Weighted clusters for a Kitaev–Heisenberg–Γ-type model on the hyperoctagon lattice, K = (1, 1, 1, 1), J = −0.2, Γ = −0.3

Spins 1/2 with Pauli matrices σ = (X, Y, Z) sit on the infinite hyperoctagon lattice (the cubic three-coordinated net (10,3)-a). Its 3D cell has twelve sites (A1 to A8, B1 to B4), and B3(−1,1,0) is B3 shifted by (−1,1,0) cells. Each cell's 18 bonds form four symmetry classes:
class 1, K₁ = 1: x-bonds A1–B1, A2–B2, A4–B4, A8–B3(−1,1,0); z-bonds A3–B1, A5–B3, A6–B2, A7–B4 (making three-site paths)
class 2, K₂ = 1: y-bonds A1–A2, A3–A7(0,−1,1), A4–A8, A5–A6(0,−1,1) (making dimers)
class 3, K₃ = 1: x-bonds A3–A5(0,1,0), A6–A7(1,−1,0); z-bonds A1–A8(0,−1,0), A2–A4 (making dimers)
class 4, K₄ = 1: y-bonds B1–B3, B2–B4(1,0,0) (making dimers)
H = Σ K σᵞᵢσᵞⱼ + J Σ σᵢ·σⱼ + Γ Σ (σᵅᵢσᵝⱼ + σᵝᵢσᵅⱼ) counts each bond once, with J = −0.2 and Γ = −0.3. Here γ is the bond's own axis, and α and β are the other two. Bound the ground-state energy per site, e.

Bounds are rounded outwards (lower ones down, upper ones up), and a tiny safety margin can shift even round values. Unless stated otherwise, gaps and percentages come from the printed numbers.

Let k₁, k₂, k₃, k₄ be the means of ⟨σᵞσᵞ⟩ over each class, c₁, c₂, c₃, c₄ those of ⟨σ·σ⟩ over each class and g₁, g₂, g₃, g₄ those of ⟨σᵅσᵝ + σᵝσᵅ⟩ over each class. Then e = (2/3)k₁ + (1/3)k₂ + (1/3)k₃ + (1/6)k₄ − (2/15)c₁ − (1/15)c₂ − (1/15)c₃ − (1/30)c₄ − 0.2 g₁ − 0.1 g₂ − 0.1 g₃ − 0.05 g₄. A symmetry that permutes the bonds' axes permutes X, Y and Z with them, by a rotation that includes time reversal if the permutation is odd. One bond is diagonal in Bell states, with levels −0.4, −1.2, 1.4, 0.2. Term by term, e ≥ −(3/2) × 1.2 = −1.8000.

Any state bounds e from above. These repeat a unit along the given cell vectors, perhaps with commuting or disjoint gates on top, so that interval arithmetic can evaluate them on the infinite lattice.
optimized unit | repeated by | e ≤
24 unentangled spins | (1,1,0) (1,0,−1) (1,−1,0) | −0.6971
24 spins with 36 commuting gates exp(−iθSᶻSᶻ), one a bond, in local axes | (1,1,0) (1,0,−1) (1,−1,0) | −0.8043
one 16-site and one 8-site cluster | (1,1,−2) (1,0,0) (0,1,0) | −0.7986
one 16-site and one 8-site cluster joined by six 4-site gates | (1,1,−2) (1,0,0) (0,1,0) | −0.8570

For Anderson's cluster bound, spread one cell's total couplings, 8 for k₁, 4 for k₂, 4 for k₃, 2 for k₄, −1.6 for c₁, −0.8 for c₂, −0.8 for c₃, −0.4 for c₄, −2.4 for g₁, −1.2 for g₂, −1.2 for g₃ and −0.6 for g₄, over the matching terms in a cluster, to make an operator W. Averaged over its symmetry copies, ⟨W⟩ = 12e in the ground state, so e ≥ λ/12 for its lowest eigenvalue λ. The weights can be tuned, and other terms added with weights that cancel over equivalent places, since neither changes that average. These are four of 20 clusters tried with tuned weights, each the best trade-off of bound and simplicity in its size range, except II, picked as a weaker contrast:
I, A1 with its three neighbours and three further sites: A1, A2, A8(0,−1,0), B1, A3, B3(−1,0,0), B3
II, a class-1 bond with its four neighbours and one further site: A1, B1, A2, A3, A8(0,−1,0), B3, A5
III, A1 with its three neighbours and five further sites: A1, A2, A8(0,−1,0), B1, A3, A4(0,−1,0), B2, B3(−1,0,0), B3
IV, a class-2 bond with its four neighbours and four further sites: A1, A2, A4, A8(0,−1,0), B1, B2, A3, A6, B3, B4(1,0,0)

The table has certified lower bounds on e, with the number of free weights in brackets. The gap is from a row's best bound to the best trial state's energy, relative to that energy's magnitude, 0.8570.
cluster | sites | bonds by class | equal weights | tuned weights | added pair terms | gap | seconds
I | 7 | 3+1+1+1 | −1.1313 | −1.0310 (6) | −0.9995 (57) | 17% | 1
II | 7 | 3+1+1+1 | −1.1634 | −1.0346 (6) | −1.0028 (60) | 17% | 0.8
III | 9 | 4+2+1+1 | −1.0742 | −1.0008 (12) | not run | 17% | 0.8
IV | 10 | 4+1+2+2 | −1.0595 | −0.9971 (3) | −0.9768 (31) | 14% | 5
On IV, tuned weights close 31% of the gap from −1.0595 and added pair terms 10%.

Number the sites of IV from 1 to 10. Each row's terms share its weight evenly.
for | terms | equal weight | mean in a ground state of that W | tuned weight
k₁ | 1–5, 2–6 | 4 | −0.262 | 6.2
k₁ | 5–7, 6–8 | 4 | −0.847 | 1.8
k₂ | 1–2 | 4 | −0.599 | 4
k₃ | 1–4, 2–3 | 4 | −0.707 | 4
k₄ | 5–9, 6–10 | 2 | −0.392 | 2
c₁ | 1–5, 2–6 | −0.8 | 0.215 | −1.1
c₁ | 5–7, 6–8 | −0.8 | 0.720 | −0.5
c₂ | 1–2 | −0.8 | 0.542 | −0.8
c₃ | 1–4, 2–3 | −0.8 | 0.422 | −0.8
c₄ | 5–9, 6–10 | −0.4 | 0.196 | −0.4
g₁ | 1–5, 2–6 | −1.2 | 0.223 | −1.7
g₁ | 5–7, 6–8 | −1.2 | 0.054 | −0.7
g₂ | 1–2 | −1.2 | 0.133 | −1.2
g₃ | 1–4, 2–3 | −1.2 | 0.041 | −1.2
g₄ | 5–9, 6–10 | −0.6 | 0.226 | −0.6
Equal weights let k₁ be −0.847 on 5–7 but −0.262 on the equivalent 1–5. Tuning gives these two terms the weights 0.90 and 3.1, and both means become −0.521 in a mixture of the tuned W's lowest states. With these rounded weights, interval Cholesky factorization proves W ≥ −11.9676, so e ≥ −0.9973. The table's −0.9971 comes from a separate certificate, with the weights tuned to seven decimals.

That optimum still tells apart operators that the lattice makes equivalent. Added terms equalize the sets (a), (b) and (c) in turn, each the best of up to four tried, using five of the 28 further free weights.
set | added terms | mean just before its turn | weight
(a) | X₅Y₉, X₆Y₁₀ | −0.039 | −0.44
(a) | Y₅X₉, Y₆X₁₀ | 0.067 | 0.49
(a) | Y₅Z₉, Y₆Z₁₀ | 0.053 | 0.33
(a) | Z₅Y₉, Z₆Y₁₀ | −0.153 | −0.38
(b) | X₁X₉, X₂X₁₀ | −0.226 | 0.3
(b) | Z₇Z₉, Z₈Z₁₀ | −0.475 | −0.3
(c) | X₁Z₄, X₂Z₃ | −0.096 | −0.27
(c) | Z₂X₃, Z₁X₄ | 0.031 | 0.27
The 15 earlier weights are now 5.93, 2.07, 4, 4, 2, −1.23, −0.37, −0.8, −0.8, −0.4, −1.48, −0.92, −1.2, −1.2, −0.6. With this rounding, W ≥ −11.8486, so e ≥ −0.9874, a gain of 0.0099. With unrounded weights, the three steps bring 57%, 28% and 16% of the gain (101% in all, owing to rounding). The table's −0.9768 comes from a separate certificate, with all 31 free weights tuned to seven decimals.

The best lower bound is the table's entry for IV with added pair terms, whose certificate isn't printed. So −0.9768 ≤ e ≤ −0.8570, which is 0.1599 to 0.2797 below the unentangled state's −0.6971. Diagonalizing 12 sites with periods (1,0,0) (0,1,0) (0,0,1) gives an uncertified −0.9101.
uncertified mean | optimum of cluster IV | best trial state | difference × coefficient in e
k₁ | −0.5300 | −0.4512 | 0.0525
k₂ | −0.4987 | −0.5566 | −0.0193
k₃ | −0.5901 | −0.4081 | 0.0607
k₄ | −0.5512 | −0.4291 | 0.0204
c₁ | 0.4007 | −0.0627 | 0.0618
c₂ | 0.3616 | 0.3062 | 0.0037
c₃ | 0.5544 | 0.7268 | −0.0115
c₄ | 0.5346 | 0.7996 | −0.0088
g₁ | 0.0674 | 0.2722 | −0.0410
g₂ | 0.1153 | 0.0690 | 0.0046
g₃ | 0.0664 | 0.0897 | −0.0023
g₄ | 0.0939 | 0.1124 | −0.0009
The last column adds up to 0.1199, which differs from cluster IV's gap of 0.1198 owing to rounding.

Retuning cluster I, without added terms, at other values of Γ gives these bounds, beside some of its uncertified means:
Γ | e ≥ | g₁ | g₂ | g₃ | g₄
−0.9 | −1.4039 | 0.53 | 0.72 | 0.71 | 0.85
−0.7 | −1.2343 | 0.51 | 0.33 | 0.58 | 0.53
−0.5 | −1.1107 | 0.41 | 0.20 | 0.40 | 0.25
−0.1 | −0.9996 | 0.05 | 0.05 | 0.04 | 0.002
0.1 | −0.9996 | −0.06 | −0.04 | −0.04 | −0.005
0.5 | −1.1426 | −0.46 | −0.33 | −0.42 | −0.35
Used as a trial state at another Γ, the original ground state has energy e + ((2/3)g₁ + (1/3)g₂ + (1/3)g₃ + (1/6)g₄)(Γ + 0.3), which can't be below that row's bound. Since e ≤ −0.8570, Γ = 0.1 gives (2/3)g₁ + (1/3)g₂ + (1/3)g₃ + (1/6)g₄ ≥ (−0.9996 + 0.8570)/0.4 ≥ −0.357 and Γ = −0.9 gives (2/3)g₁ + (1/3)g₂ + (1/3)g₃ + (1/6)g₄ ≤ (−1.4039 + 0.8570)/(−0.6) ≤ 0.912.